The second gap of the optical superlattice 6 cos 4x + 15 cos 6x

An atom on the infinite line has H = −d²/dx² + V with V = 6 cos 4x + 15 cos 6x, of period π, in recoil units. Bound the gap between bands 2 and 3.

Bounds are rounded outwards (lower ones down, upper ones up). Percentages, and bounds on the gap for this V, come from the printed numbers.

V is even, so by Floquet theory gap n lies between the levels aₙ and bₙ that grow out of cos nx and sin nx. Here they are a₂ and b₂, of period π. Subdividing the period proves V ≥ v = −18.4, against −21 from the amplitudes alone.

a₂ is the second level among 1, cos 2x, cos 4x, …, where
V × 1 = 6 cos 4x + 15 cos 6x
V cos 2x = 3 cos 2x + 7.5 cos 4x + 3 cos 6x + 7.5 cos 8x
V cos 4x = 3 + 7.5 cos 2x + 3 cos 8x + 7.5 cos 10x
V cos 6x = 7.5 + 3 cos 2x + 3 cos 10x + 7.5 cos 12x
Twice the mean of f(H − E)g, for f and g up to cos 6x, is the matrix

  [−2E, 0, 6, 15]
  [0, 7 − E, 7.5, 3]
  [6, 7.5, 16 − E, 0]
  [15, 3, 0, 36 − E]

At E = 3.65 its pivots in Gaussian elimination (exact in sign) are −7.30, 3.35, 0.490 and −3.74. As two are negative, min–max gives a₂ < 3.65. On the omitted waves H − E ≥ q² + v − E, where q ≥ 8 is the wave number. So the Schur complement is at least the matrix minus Σ uuᵀ/(q² + v − E), with u each wave's column of couplings. For the lower bound take E = 2.9:

omitted | u | denominator
cos 8x | (0, 7.5, 3, 0) | 64 − 18.4 − 2.9 = 42.7
cos 10x | (0, 0, 7.5, 3) | 100 − 18.4 − 2.9 = 78.7
cos 12x | (0, 0, 0, 7.5) | 144 − 18.4 − 2.9 = 122.7

The entries that change are
(2, 2): 4.1 − 56.25/42.7 ≈ 2.7827
(2, 3): 7.5 − 22.5/42.7 ≈ 6.9731
(3, 3): 13.1 − 9/42.7 − 56.25/78.7 ≈ 12.1745
(3, 4): 0 − 22.5/78.7 ≈ −0.2859
(4, 4): 33.1 − 9/78.7 − 56.25/122.7 ≈ 32.5272

The pivots become −5.80, 2.78, 0.908 and 2.53. As only one is negative, a₂ ≥ 2.9.

b₂ is the lowest level among sin 2x, sin 4x, sin 6x, …, where
V sin 2x = −3 sin 2x − 7.5 sin 4x + 3 sin 6x + 7.5 sin 8x
V sin 4x = −7.5 sin 2x + 3 sin 8x + 7.5 sin 10x
V sin 6x = 3 sin 2x + 3 sin 10x + 7.5 sin 12x
V sin 8x = 7.5 sin 2x + 3 sin 4x + 3 sin 12x + 7.5 sin 14x
Up to sin 8x the matrix is

  [1 − E, −7.5, 3, 7.5]
  [−7.5, 16 − E, 0, 3]
  [3, 0, 36 − E, 0]
  [7.5, 3, 0, 64 − E]

At E = −3.27 its pivots are 4.27, 6.10, 32.6 and −0.169. As one is negative, b₂ < −3.27. For the lower bound take E = −3.37:

omitted | u | denominator
sin 10x | (0, 7.5, 3, 0) | 100 − 18.4 + 3.37 = 84.97
sin 12x | (0, 0, 7.5, 3) | 144 − 18.4 + 3.37 = 128.97
sin 14x | (0, 0, 0, 7.5) | 196 − 18.4 + 3.37 = 180.97

The entries that change are
(2, 2): 19.37 − 56.25/84.97 ≈ 18.7080
(2, 3): 0 − 22.5/84.97 ≈ −0.2648
(3, 3): 39.37 − 9/84.97 − 56.25/128.97 ≈ 38.8279
(3, 4): 0 − 22.5/128.97 ≈ −0.1745
(4, 4): 67.37 − 9/128.97 − 56.25/180.97 ≈ 66.9894

The pivots become 4.37, 5.84, 32.7 and 0.361. As none is negative, b₂ ≥ −3.37.

So 6.17 ≤ a₂ − b₂ ≤ 7.02. With other numbers of waves in each sector:

waves | b₂ | a₂ | uncertainty/gap | time
2 | [−3.9, −2.1] | [−2.5, 7.1] | 176% | 2 ms
3 | [−3.8, −2.3] | [2.84, 3.72] | 37% | 2 ms
4 | [−3.365, −3.272] | [2.90, 3.65] | 13% | 2 ms
5 | [−3.351, −3.339] | [3.098, 3.190] | 1.6% | 2 ms
6 | [−3.3501, −3.3447] | [3.1160, 3.1182] | 0.12% | 3 ms
7 | [−3.34962, −3.34947] | [3.1160, 3.1182] | 0.036% | 2 ms
8 | [−3.349608, −3.349592] | [3.11627, 3.11646] | 0.0032% | 4 ms
9 | [−3.3496070, −3.3496029] | [3.1162876, 3.1162890] | 8.5×10⁻⁵% | 2 ms

The gap therefore lies in [6.4658905, 6.4658960]. Against a₂ ≈ 3.116, the upper bound from four waves, 3.646, is 0.530 too high and the lower one, 2.904, is 0.212 too low. Using the smallest denominator throughout would leave it 0.284 too low. Aronszajn's projection of V − v on the same waves leaves it 0.167 too low.

Perturbatively, a₂ − b₂ is about twice the amplitude for scattering from wave number −2 to 2. Keeping only forward steps:
−2 → 2: 3
Twice that is about 6.00, which is 0.928 times the true value.

Changing one amplitude:

amplitude of cos 6x | a₂ − b₂
−15 | [6.46, 6.47]
0 | [5.94, 5.95]
7.5 | [6.10, 6.11]
15 | [6.46, 6.47]
30 | [7.16, 7.17]
45 | [7.58, 7.59]